Weighted clusters for the transverse-field Ising antiferromagnet on the Union Jack lattice with centred triangles, J = (1, 1, 1, 1), h = 2

Spins 1/2 with Pauli matrices X, Y, Z sit on the infinite Union Jack lattice with centred triangles. Its 2D cell has six sites (A, B, C1 to C4), and A(1,0) is A shifted by (1,0) cells. Each cell's 18 bonds form four symmetry classes:
class 1, J₁ = 1: A–A(1,0), A–A(0,1) (making a connected net)
class 2, J₂ = 1: A–B, A–B(1,0), A–B(0,−1), A–B(1,−1) (making a connected net)
class 3, J₃ = 1: A–C1, A–C1(1,0), A–C2, A–C2(1,0), A–C3, A–C3(0,−1), A–C4, A–C4(0,−1) (spokes, making a connected net)
class 4, J₄ = 1: B–C1(0,1), B–C2, B–C3, B–C4(−1,0) (spokes, making four-arm stars)
H = Σ J ZᵢZⱼ − h Σ Xᵢ counts each bond once, with h = 2. Bound the ground-state energy per site, e.

Bounds are rounded outwards (lower ones down, upper ones up). Unless stated otherwise, gaps and percentages come from the printed numbers.

Let z₁, z₂, z₃, z₄ be the means of ⟨ZZ⟩ over each class and x(A), x(B), x(C) those of ⟨X⟩ over each letter's sites. Then e = (1/3)z₁ + (2/3)z₂ + (4/3)z₃ + (2/3)z₄ − (1/3)x(A) − (1/3)x(B) − (4/3)x(C). A site's X term anticommutes with its half of its bonds, of norm 8 at an A site, 4 at a B site and 1.5 at a C site. Their squares add, so e ≥ −(1/6)√(2² + 8²) − (1/6)√(2² + 4²) − (2/3)√(2² + 1.5²) ≥ −3.7864.

Any state bounds e from above. These repeat a unit along the given cell vectors, perhaps with commuting or disjoint gates on top, so that interval arithmetic can evaluate them on the infinite lattice.
optimized unit | repeated by | e ≤
twelve unentangled spins | (1,1) (1,−1) | −2.0833
twelve spins with 36 commuting gates exp(−iθSᶻSᶻ), one a bond, in local axes | (1,1) (1,−1) | −2.2322
one 12-site cluster | (1,1) (1,−1) | −2.1776
one 16-site and two 1-site clusters joined by three 4-site gates | (1,1) (1,−2) | −2.2244

For Anderson's cluster bound, spread one cell's total couplings, 2 for z₁, 4 for z₂, 8 for z₃, 4 for z₄, −2 for x(A), −2 for x(B) and −8 for x(C), over the matching terms in a cluster, to make an operator W. Averaged over its symmetry copies, ⟨W⟩ = 6e in the ground state, so e ≥ λ/6 for its lowest eigenvalue λ. The weights can be tuned, and other terms added with weights that cancel over equivalent places, since neither changes that average. These are five of 38 clusters tried with tuned weights, each the best trade-off of bound and simplicity in its size range, except IV, picked as a weaker contrast:
I, B with five of its eight neighbours: B, A(−1,1), C1(0,1), C4(−1,0), A(−1,0), A(0,1)
II, C1 with its three neighbours and four further sites: C1, B(0,−1), A, A(−1,0), A(0,−1), A(−1,−1), C3(0,−1), C4(−1,−1)
III, C1 with its three neighbours and seven further sites: C1, B(0,−1), C2(0,−1), A, A(−1,0), A(0,−1), A(−1,−1), C3(0,−1), C4(−1,−1), C4(0,−1), C3(−1,−1)
IV, a triangle with eight of its 26 neighbours: A, B, A(0,1), A(−1,0), A(−1,1), C2, C1(0,1), C1, C2(0,1), B(0,1), B(0,−1)
V, C1 with its three neighbours and nine further sites: C1, B(0,−1), A, A(−1,0), C2, B, C2(0,−1), A(0,−1), A(−1,−1), C3(0,−1), C4(−1,−1), C4(0,−1), C3(−1,−1)

The table has certified lower bounds on e, with the number of free weights in brackets. The gap is from a row's best bound to the best trial state's energy, relative to that energy's magnitude, 2.2322.
cluster | sites | bonds by class | equal weights | tuned weights | added pair terms | added three-site terms | gap | seconds
I | 6 | 2+3+4+2 | −2.3725 | −2.3407 (3) | −2.3284 (7) | −2.3283 (18) | 4.3% | 0.2
II | 8 | 4+4+6+3 | −2.3474 | −2.3251 (8) | −2.3182 (26) | −2.3179 (139) | 3.8% | 3
III | 11 | 4+4+12+4 | −2.3333 | −2.3082 (6) | −2.3031 (20) | −2.3028 (102) | 3.2% | 9
IV | 11 | 4+8+8+4 | −2.4017 | −2.3324 (6) | −2.3194 (17) | −2.3181 (66) | 3.8% | 10
V | 13 | 4+6+14+5 | −2.3466 | −2.2972 (19) | −2.2929 (84) | not run | 2.7% | 65
On V, tuned weights close 43% of the gap from −2.3466 and added pair terms 3.8%.

Number the sites of III from 1 to 11. Each row's terms share its weight evenly.
for | terms | equal weight | mean in a ground state of that W | tuned weight
z₁ | 4–5, 6–7 | 1 | −0.242 | 0.9
z₁ | 4–6, 5–7 | 1 | 0.023 | 1.1
z₂ | 2–4, 2–5, 2–6, 2–7 | 4 | −0.136 | 4
z₃ | 1–4, 1–5, 3–6, 3–7 | 8/3 | −0.142 | 3.3
z₃ | 4–8, 5–9, 6–8, 7–9 | 8/3 | −0.226 | 4.1
z₃ | 4–10, 5–11, 6–10, 7–11 | 8/3 | −0.307 | 0.6
z₄ | 1–2, 2–3 | 2 | −0.217 | 1.9
z₄ | 2–8, 2–9 | 2 | −0.197 | 2.1
x(A) | 4, 5, 6, 7 | −2 | 0.848 | −2
x(B) | 2 | −2 | 0.826 | −2
x(C) | 1, 3 | −8/3 | 0.926 | −3.4
x(C) | 8, 9 | −8/3 | 0.900 | −4.6
x(C) | 10, 11 | −8/3 | 0.897 | 0
Equal weights let z₃ be −0.307 on 4–10 but −0.142 on the equivalent 1–4. Tuning gives these two terms the weights 0.15 and 0.83, and both means become −0.213 in a mixture of the tuned W's lowest states. With these rounded weights, interval Cholesky factorization proves W ≥ −13.8542, so e ≥ −2.3091. The table's −2.3082 comes from a separate certificate, with the weights tuned to seven decimals.

That optimum still tells apart operators that the lattice makes equivalent. Added terms equalize the sets (a), (b) and (c) in turn, each the best of up to four tried, using four of the 14 further free weights.
set | added terms | mean just before its turn | weight
(a) | Y₁Y₄, Y₁Y₅, Y₃Y₆, Y₃Y₇ | 0.249 | 0.4
(a) | Y₄Y₈, Y₅Y₉, Y₆Y₈, Y₇Y₉ | 0.246 | 0.2
(a) | Y₄Y₁₀, Y₅Y₁₁, Y₆Y₁₀, Y₇Y₁₁ | 0.207 | −0.6
(b) | Y₄Y₅, Y₆Y₇ | 0.186 | −0.5
(b) | Y₄Y₆, Y₅Y₇ | 0.218 | 0.5
(c) | Z₃Z₄, Z₃Z₅, Z₁Z₆, Z₁Z₇ | 0.057 | 0.2
(c) | Z₄Z₉, Z₅Z₈, Z₆Z₉, Z₇Z₈ | 0.030 | −0.2
The 13 earlier weights are now 0.5, 1.5, 4, 4.6, 3.3, 0.1, 2.3, 1.7, −2, −2, −5.2, −2.7, −0.1. With this rounding, W ≥ −13.8223, so e ≥ −2.3038, a gain of 0.0053. With unrounded weights, the three steps bring 58.5%, 31.2% and 10.3% of the gain. The table's −2.3031 comes from a separate certificate, with all 20 free weights tuned to seven decimals.

The best lower bound is the table's entry for V with added pair terms, whose certificate isn't printed. So −2.2929 ≤ e ≤ −2.2322, which is 0.1489 to 0.2096 below the unentangled state's −2.0833.
uncertified mean | optimum of cluster V | best trial state | difference × coefficient in e
z₁ | −0.1486 | −0.0133 | 0.0451
z₂ | −0.0972 | −0.0187 | 0.0523
z₃ | −0.1988 | −0.2052 | −0.0085
z₄ | −0.1588 | −0.1948 | −0.0240
x(A) | 0.8371 | 0.8096 | 0.0092
x(B) | 0.8913 | 0.9064 | −0.0050
x(C) | 0.9235 | 0.9299 | −0.0085
The last column adds up to 0.0606, which differs from cluster V's gap of 0.0607 owing to rounding.

Retuning cluster III, without added terms, at other values of h gives these bounds, beside some of its uncertified means:
h | e ≥ | x(A) | x(B) | x(C)
0.5 | −1.1550 | 0.42 | 0.81 | 0.36
1 | −1.4636 | 0.72 | 0.75 | 0.75
1.5 | −1.8676 | 0.82 | 0.83 | 0.87
2.5 | −2.7666 | 0.90 | 0.91 | 0.94
3 | −3.2356 | 0.92 | 0.93 | 0.96
4 | −4.1918 | 0.94 | 0.95 | 0.97
Used as a trial state at another h, the original ground state has energy e + (−(1/6)x(A) − (1/6)x(B) − (2/3)x(C))(h − 2), which can't be below that row's bound. Since e ≤ −2.2322, h = 4 gives (1/6)x(A) + (1/6)x(B) + (2/3)x(C) ≤ (−4.1918 + 2.2322)/(−2) ≤ 0.980 and h = 1 gives (1/6)x(A) + (1/6)x(B) + (2/3)x(C) ≥ (−1.4636 + 2.2322)/1 ≥ 0.768.